A two-dimensional donor with Rashba coupling, in a Zeeman field

In effective atomic units, H = ½p² + 2(σ_xp_y − σ_yp_x) − σ_z − 1/r, with Pauli matrices σ. Enclose E, the lowest level with J_z = L_z + σ_z/2 = 1/2, in the 2D continuum.

Bounds, including intermediate ones, are rounded outwards (lower ones down, upper ones up), and each ε up to which W ≥ 0 is proved is rounded down. Gaps and percentages come from the printed numbers.

Without the attraction, H₀ has the lowest band ½p² − √((2p_y)² + (2p_x)² + 1²). At its minimum the spin makes an angle with the field whose cosine is 0.25, and the energy is E₀ = −2²/2 − 1²/8 = −2.125.

Absorbing the coupling into a matrix gauge field costs at most (4 + 4)/2, so the diamagnetic inequality gives E ≥ −2 − 4 − 1 = −7. Giving 0.25p² to the attraction puts its lowest level in this sector, n = 1/2, at −2/0.5. Then the band of H₀ − 0.25p² starts at −2²/1 − 0.5·1²/8 = −4.0625. Together, E ≥ −8.063. From above, the trial function e^(−λr) with n, m, spin = 1/2, 0, ↑ has ⟨H⟩ = 0.5λ² − 2λ − 1, and λ = 2 gives E ≤ −3.

To prove E ≥ ε, show that H − ε has no negative eigenvalue. For a share t of the kinetic energy, write H − ε = [t(p² + λ²)/2 − 1/r] + W. The bracket is diagonal in the Sturmians, which are Coulomb functions with the common exponent λ and ⟨1/r⟩ = 1. Its entries are tλn − 1, with n = radial nodes + |m| + ½, so only the first few are negative. If W ≥ 0, then W ≥ WP(PWP)⁻¹PW for any projector P (Aronszajn), and with P on a few Sturmians that leaves a finite matrix. For one function φ, with w = ⟨s, Wφ⟩ on each Sturmian s, the determinant changes sign, so that one negative eigenvalue is lifted, if ⟨φ, Wφ⟩ + Σw²/(tλn − 1) < 0. Sturmians left out of a table have w = 0.

Take t = 0.41, λ = 3.5 and ε = −5.98. Then the band of H₀ − 0.205p² starts at −2²/1.18 − 0.59·1²/8 ≥ −3.46359. That is at least ε + tλ²/2 = −3.46875, so W ≥ 0. For the single Sturmian φ with n, m, spin = 1/2, 0, ↑,
  Wφ = [1.0325/r − 0.145 + 2(σ_xp_y − σ_yp_x) − σ_z]φ.
The table has each operator's element between s and φ at λ = 1. By scaling, w is their sum with the weights −0.145/3.5 ≈ −0.041429, 2 and −1/3.5 ≈ −0.28571, plus 1.0325 for s = φ.
s (n, m, spin) | overlap | σ_xp_y − σ_yp_x | σ_z | w | tλn − 1 | w²/(tλn − 1)
1/2, 0, ↑ | 1/2 | 0 | 1/2 | 0.8689 | −0.2825 | −2.673
3/2, 0, ↑ | −1/2 | 0 | −1/2 | 0.1636 | 1.1525 | 0.02322
3/2, 1, ↓ | 0 | √2/2 | 0 | 1.414 | 1.1525 | 1.735
The last column and ⟨φ, Wφ⟩ = 0.8689 add up to −0.046 < 0. That lifts the bracket's only negative entry, so E ≥ −5.98.

A mixture φ = Σ c·s does better, at t = 0.48, λ = 2.5 and ε = −5.5. Then the band of H₀ − 0.24p² starts at −2²/1.04 − 0.52·1²/8 ≥ −3.91116. That covers ε + tλ²/2 = −4. With ⟨X⟩ for ⟨s, Xφ⟩ at λ = 2.5,
  w = ⟨s, Wφ⟩ = 1.3·n·c + 2.375⟨1⟩ + 2⟨σ_xp_y − σ_yp_x⟩ − ⟨σ_z⟩.
s (n, m, spin) | c | ⟨1⟩ | ⟨σ_xp_y − σ_yp_x⟩ | ⟨σ_z⟩ | w | tλn − 1 | w²/(tλn − 1)
1/2, 0, ↑ | 20 | 3.6000 | −4.2426 | 3.6000 | 9.4648 | −0.4 | −223.96
3/2, 0, ↑ | 2 | −2.4000 | −1.2247 | −2.4000 | −1.8494 | 0.8 | 4.2754
3/2, 1, ↓ | −6 | −3.253590 | 14.84924 | 3.253590 | 7.0176 | 0.8 | 61.558
5/2, 0, ↑ | −1 | −1.8000 | 4.2426 | −1.8000 | 2.7602 | 2 | 3.8094
5/2, 1, ↓ | −1 | 1.07846 | 2.44949 | −1.07846 | 5.2888 | 2 | 13.986
7/2, 0, ↑ | 0 | 0.60000 | 1.2247 | 0.60000 | 3.2744 | 3.2 | 3.3505
7/2, 1, ↓ | 0 | 0.56569 | −1.7321 | −0.56569 | −1.5550 | 3.2 | 0.756
Here Σ cw = 135.4 and the last column sums to −136.2. Their total is negative, so E ≥ −5.5.

Now P takes all Sturmians with n ≤ N. The upper bound is Rayleigh–Ritz's in the same shells, with its own λ, and both are checked in interval arithmetic.
N | functions | λ | t | lower | upper | gap/binding | seconds, given λ
1/2 | 1 | 3.5 | 0.41 | −5.98 | −3.0 | 0.89 | 0.009
3/2 | 3 | 3.5 | 0.37 | −5.533 | −5.26 | 0.082 | 0.009
5/2 | 5 | 3.5 | 0.365 | −5.468 | −5.423 | 0.014 | 0.01
9/2 | 9 | 3.5 | 0.364 | −5.45538 | −5.45461 | 2.3e-4 | 0.01
13/2 | 13 | 3.5 | 0.364 | −5.4551599 | −5.4551476 | 3.7e-6 | 0.01
19/2 | 19 | 3.5 | 0.36 | −5.455156517 | −5.455156490 | 8.1e-9 | 0.01
The binding energy obeys 3.330156490 ≤ E₀ − E ≤ 3.330156517, and relative gaps use its lower end. The earlier lower bounds fall short of the best upper one by 46% (diamagnetic inequality), 78% (shared kinetic energy), 16% (one-function projection) and 1.3% (mixture).

Perturbation theory from −2 adds −1 at first order, and −4 (|m| = 1) at second order. Its total, −7.00, is below the best lower bound by 46% of the binding energy.

At N = 9/2 and λ = 3.5, a small t leaves more Sturmians with tλn < 1, and a large t makes W ≥ 0 fail sooner:
t | 1/(tλ) | W ≥ 0 is proved up to ε = | lower
0.04 | 7.14 | −2.449 | none found
0.09 | 3.17 | −2.863 | −5.4650
0.2 | 1.43 | −3.825 | −5.4570
0.364 | 0.785 | −5.454 | −5.45538
0.68 | 0.420 | −10.455 | −10.46

The best Ritz function's moments (uncertified), with the first trial's in brackets, are ⟨1/r⟩ ≈ 5.03 (4.00), ⟨r⟩ ≈ 0.370 (0.500), ⟨σ_xp_y − σ_yp_x⟩ ≈ −2.44 (0) and ⟨σ_z⟩ ≈ 0.493 (1.00). The weights of abs(m) = 0 and 1 are 0.7467 and 0.2533.

Other levels, bounded the same way:
sector | level | lower | upper | level − E ≥ | ≤
J_z = −1/2 | 1 | −4.8012 | −4.8011 | 0.6539 | 0.6541
J_z = 3/2 | 1 | −3.1094 | −3.1093 | 2.3457 | 2.3459
J_z = −3/2 | 1 | −2.9983 | −2.9982 | 2.4568 | 2.4570

Varying a factor on the coupling:
factor | E₀ | binding at least | at most
0.3 | −1 | 2.2152 | 2.2153
0.7 | −1513/1225 | 2.9635 | 2.9637
1 | −2.125 | 3.3301 | 3.3302
1.4 | −3.984 | 3.7782 | 3.7783